Bounds on the magnetization curve of the spin-1 Heisenberg antiferromagnet on a 1/4-depleted body-centred cubic lattice, J = (1, 2/3)

Spins 1 sit on an infinite body-centred cubic lattice with 1/4 of its sites removed. Its 3D cell has three sites (A1, A2, B), and A2(1,0,0) is A2 shifted by (1,0,0) cells. Each cell's eight bonds form two symmetry classes:
class 1, J₁ = 1: A1–A2, A1–A2(1,0,0), A1–A2(0,−1,0), A1–A2(1,−1,0) (making sheets)
class 2, J₂ = 2/3: A1–B(0,0,1), A1–B(1,0,1), A2–B, A2–B(1,0,0) (making one-dimensional strands)
H = Σ J Sᵢ·Sⱼ − h Σ Sᶻᵢ counts each bond once, with ħ = 1. Bound the ground-state energy per site e at every h ≥ 0, and the field h* at which all spins become polarized.

Decimal bounds and ranges are rounded outwards (lower ends down, upper ends up). Gaps and the trial energy's size come from the rounded bounds.

Let c₁, c₂ be the mean of ⟨S·S⟩ over each class, and m that of ⟨Sᶻ⟩, which by site letter is m = (2/3)m(A) + (1/3)m(B). Then e = (4/3)c₁ + (8/9)c₂ − hm. A piece with total spin T has Tᶻ ≤ T, so any rising line under its levels, plotted against T, is an operator inequality in Tᶻ. Averaged over the piece's symmetry copies, it holds for these means in any state. S₁, S₂, … are a piece's spins as listed, and a sum of spins shares its letter with its quantum number.

The bond A1–A2 has levels −2, −1, 1 at T = 0, 1, 2, so c₁ ≥ max[−2, 2m(A) − 2, 4m(A) − 3].
The bond A1–B(0,0,1) likewise gives c₂ ≥ max[−2, m(A) + m(B) − 2, 2m(A) + 2m(B) − 3].
(a) On the six-arm star {A1, A2, A2(1,0,0), A2(0,−1,0), B(0,0,1), A2(1,−1,0), B(1,0,1)}, K = S₂+…+S₇ and T = S₁+K give S₁·K = (1/2)T(T+1) − (1/2)K(K+1) − 1. Its lowest level for each T is −2, −3, −4, −5, −6, −7, −1, 6 at T = 0, 1, 2, 3, 4, 5, 6, 7, and Tᶻ averages to 5m(A) + 2m(B). So
  4c₁ + 2c₂ ≥ max[−7, 30m(A) + 12m(B) − 37, 35m(A) + 14m(B) − 43].
(b) On the square {A1, A1(1,0,0), A2(1,0,0), A2(1,−1,0)} (opposite corners first), K = S₁+S₂, L = S₃+S₄ and T = K+L give K·L = (1/2)T(T+1) − (1/2)L(L+1) − (1/2)K(K+1). Its lowest level for each T is −6, −5, −3, 0, 4 at T = 0, 1, 2, 3, 4, and Tᶻ averages to 4m(A). So
  4c₁ ≥ max[−6, 4m(A) − 6, 8m(A) − 7, 12m(A) − 9, 16m(A) − 12].
(c) The square {A1, A2(0,0,1), B(0,0,1), B(1,0,1)} (opposite corners first) has the levels of (b), and Tᶻ averages to 2m(A) + 2m(B). So
  4c₂ ≥ max[−6, 2m(A) + 2m(B) − 6, 4m(A) + 4m(B) − 7, 6m(A) + 6m(B) − 9, 8m(A) + 8m(B) − 12].

Minimizing e under these, with c₁ ≤ 1, c₂ ≤ 1, |m(A)| ≤ 1 and |m(B)| ≤ 1, gives a broken line:
h | optimal c₁, c₂ | optimal m(A), m(B) | e ≥
0 to 8/21 | −1, −3/2 | 3/8, −3/8 | −8/3 − (1/8)h
8/21 to 8/9 | −9/8, −5/4 | 5/16, 3/16 | −47/18 − (13/48)h
8/9 to 4/3 | −5/4, −1 | 1/4, 1/2 | −23/9 − (1/3)h
4/3 to 4 | −11/8, −3/4 | 1/8, 7/8 | −5/2 − (3/8)h
4 to 6 | −5/4, −3/8 | 1/4, 1 | −2 − (1/2)h
6 to 26/3 | −3/4, 0 | 1/2, 1 | −1 − (2/3)h
26/3 to 32/3 | 0, 1/2 | 3/4, 1 | 4/9 − (5/6)h
above 32/3 | 1, 1 | 1, 1 | 20/9 − h
As e is concave in h, and its slope is at least −1, only the corners need proof, each by a positive combination of the inequalities. For example:
  h = 0: e = (2/3)(2c₁ + c₂) + (2/9)c₂ ≥ −7/3 − 1/3 = −8/3
  h = 4: e = (4/3)(c₁ − m(A)) + (4/9)(2c₂ − 3m(A) − 3m(B)) ≥ −2 − 2 = −4
  h = 32/3: e = (16/9)(−m(B)) + (4/3)(c₁ − 4m(A)) + (8/9)(c₂ − 2m(A) − 2m(B)) ≥ −16/9 − 4 − 8/3 = −76/9

Trial states give upper bounds. In the cone state the spins have azimuth 0° at A1, 180° at A2, 0° at B, advancing by 0°, 0° and 180° per cell along the axes, and one polar angle θ. So e ≤ −(20/9) sin²θ + (20/9) cos²θ − h cos θ, which is least at cos θ = (9/80)h, up to 1.
State 1 has all spins up: c₁ = 1, c₂ = 1 and m = 1, so e ≤ 20/9 − h.

The pieces are added one at a time below. Gaps are relative to 2.222, the size of the trial energy at h = 0. The last column is what the inequalities allow once e is at most the trial energy, before that is rounded.
h | e ≥ from bonds | with (a) | with (b) | with (c) | e ≤ | gap | m over its saturated value
0 | −4.445 | −2.778 | −2.778 | −2.667 | −2.222 (cone) | 20% | ≤ 0.45
2 | −4.445 | −3.473 | −3.389 | −3.250 | −2.447 (cone) | 36% | ≤ 0.64
4 | −4.889 | −4.445 | −4.223 | −4.000 | −3.122 (cone) | 40% | 0.11 to 0.79
6 | −5.556 | −5.445 | −5.112 | −5.000 | −4.247 (cone) | 34% | 0.27 to 0.90
8 | −6.667 | −6.667 | −6.334 | −6.334 | −5.822 (cone) | 23% | 0.45 to 0.99
10 | −8.000 | −8.000 | −7.889 | −7.889 | −7.777 (state 1) | 5.0% | 0.75 to 1.00

Above h = 32/3 the lower bound equals the polarized state's energy, so h* ≤ 32/3. The cone is lower than that state up to h = 80/9. Small tilts εu, with u = −3, 3, −1 on A1, A2, B and reversed with each step along the third axis, do better. As Σ(uᵢ − uⱼ)² is 144 and 64 by class, they change a cell's energy by ε²/2 times hΣSᵢuᵢ² − ΣJSᵢSⱼ(uᵢ − uⱼ)² = 19h − 560/3, which is negative for h < 560/57. So 9.824 ≤ h* ≤ 10.667.